Is there a gap in a qutrit chain with the moves 02 ↔ 11 ↔ 20 and 12 ↔ 21?

Each site of an infinite chain has the states |0⟩, |1⟩, |2⟩, and H = Σhᵢ, where hᵢ acts on 2 consecutive sites as P₁ + P₂ + P₃, with orthogonal projectors on
P₁: 2|02⟩ − |11⟩ + |20⟩
P₂: 2|12⟩ − |21⟩
P₃: the span of |01⟩, |10⟩, |22⟩
Bound Δ, the infimum of the positive spectrum over all finite defects and domain walls between zero-energy states.

All bounds are rounded outwards (lower ones down, upper ones up). The percentage width comes from the printed bounds, as does the percentage after “at least”, which is rounded down.

The moves conserve the count N(1) + 2N(2). Up to period 3, the repeating pattern on which no term acts is 0.

Upper bounds. H maps a finite defect in such patterns only to other shapes and positions of it, and any positive level among these is at least Δ (z is the Bloch phase per step, tried at ±1). A search of hundreds of defects for low levels gave these examples:
- …000 1 000… cannot move. On it H = 2.
- …000 2 000… and …000 11 000… form a closed class, which travels in steps of 1. On it 6H = [[5+2z+2z⁻¹,−2−z⁻¹], [−2−z,13]]. At z = −1 the lowest level is (7 − √37)/6 ≤ 0.152873.

On 3 sites, h₁+h₂ splits the strings on which it acts into connected classes:
001 (and 1 more with this spectrum): 1
002 011 020 110 200: [[4,−2,2,0,0], [−2,7,−1,0,0], [2,−1,5,−2,2], [0,0,−2,7,−1], [0,0,2,−1,1]]/6, characteristic polynomial x(6x² − 10x + 3)(6x² − 14x + 7), eigenvalues 0, (5 − √7)/6, (7 − √7)/6, (5 + √7)/6, (7 + √7)/6
010 (and 2 more with this spectrum): 2
012 021 102 111 120 201 210: [[54,−12,0,0,0,0,0], [−12,26,0,−10,0,10,0], [0,0,50,−10,10,0,0], [0,−10,−10,10,−5,−5,0], [0,0,10,−5,29,0,−12], [0,10,0,−5,0,35,0], [0,0,0,0,−12,0,36]]/30, characteristic polynomial (x − 2)(900x⁶ − 5400x⁵ + 12485x⁴ − 13940x³ + 7650x² − 1820x + 109), eigenvalues 0.0871, 0.593, 0.641, 1.36, …
022 112 121 202 211 220: [[50,−10,0,10,0,0], [−10,29,−12,−5,0,0], [0,−12,30,0,−12,0], [10,−5,0,25,−10,10], [0,0,−12,−10,11,−5], [0,0,0,10,−5,35]]/30, characteristic polynomial 225x⁶ − 1350x⁵ + 3089x⁴ − 3356x³ + 1725x² − 338x + 1, eigenvalues 0.00300, 0.582, 0.680, 1.32, …
122 212 221: [[9,−2,0], [−2,5,−2], [0,−2,6]]/5, eigenvalues 3/5, 7/5, 2

A short certificate, checked exactly, is M = 0.2{h₁,h₂} + 0.4{h₂,h₃} + 0.4{h₃,h₄} + 0.3{h₁,h₃} + 0.7{h₂,h₄} + {h₁,h₄} + ΣᵢΣ_P aᵢ(P) Pᵢ ≥ 0, where h = ΣP:
projector | a₁, a₂, a₃, a₄ | 1 − Σa
P₁ | 0.09, 0.25, 0.35, 0.18 | 0.13
P₂ | 0.05, 0.25, 0.6, −0.03 | 0.13
P₃ | 0.1, 0.3, 0.45, 0.02 | 0.13
The anticommutators have total weight 1 at each distance up to 3, as in H², and farther terms commute and have products ≥ 0. So the translates of M add up to at most H² − 0.13H, and Δ ≥ 0.13.

Lower bounds. Let εₘ be the least nonzero level of m consecutive terms with open ends. Terms more than 1 apart commute, so their products are ≥ 0, and ‖h‖ ≤ 1. Squaring the block and adding its translates, as Knabe did, then gives Δ ≥ (mεₘ − 1)/(m − 1). Gosset and Mozgunov's weights j(m + 1 − j) on the terms give (35/32)(ε₅ − 1/7) at m = 5. More flexibly, a semidefinite program makes Σᵢⱼhᵢhⱼ/(m − |i − j|) − γΣhᵢ/m + Y⊗1 − 1⊗Y ≥ 0 on the block, where Y acts on the excited states of m − 1 terms, within each class of strings that they connect. Over all translates Y cancels and only distant products are missing, so H² ≥ γH and Δ ≥ γ.
m | largest matrix | εₘ ≥ | in the class of | Knabe | Gosset–Mozgunov | unknowns in Y | γ | seconds
2 | 7 | 0.00300 | 022 | none | none | 5 | fails (≈ −0.80) | 0.04
3 | 19 | 0.0746 | 0122 | none | none | 70 | 0.152872 | 0.1
4 | 51 | 0.1473 | 00222 | none | none | – | not run | 0.03
5 | 141 | 0.2295 | 000002 | 0.0368 | 0.0947 | – | not run | 0.1

What mattered at m = 3. Each version of that inequality is limited by a worst block state (uncertified), whose products at distance 0, 1, … add up to about the best γ, in units of its energy. With Y = 0 it has 6, 52, 42% of its energy on successive terms, whereas Y forces equal shares.
version | % of its energy in the leading parts of h | products by distance | γ
Y = 0 | P₃: 43, P₁: 35, P₂: 22 | 1.000, −1.403, 0.057 | none
no products beyond distance 1 | P₁: 48, P₃: 43, P₂: 9 | 1.000, −1.033 | none
full | P₁: 91, P₃: 9 | 1.000, −0.936, 0.089 | 0.152872

So 0.152872 ≤ Δ ≤ 0.152873, a width of under 0.001% of the upper bound. The level ε₅ exceeds Δ by at least 50%.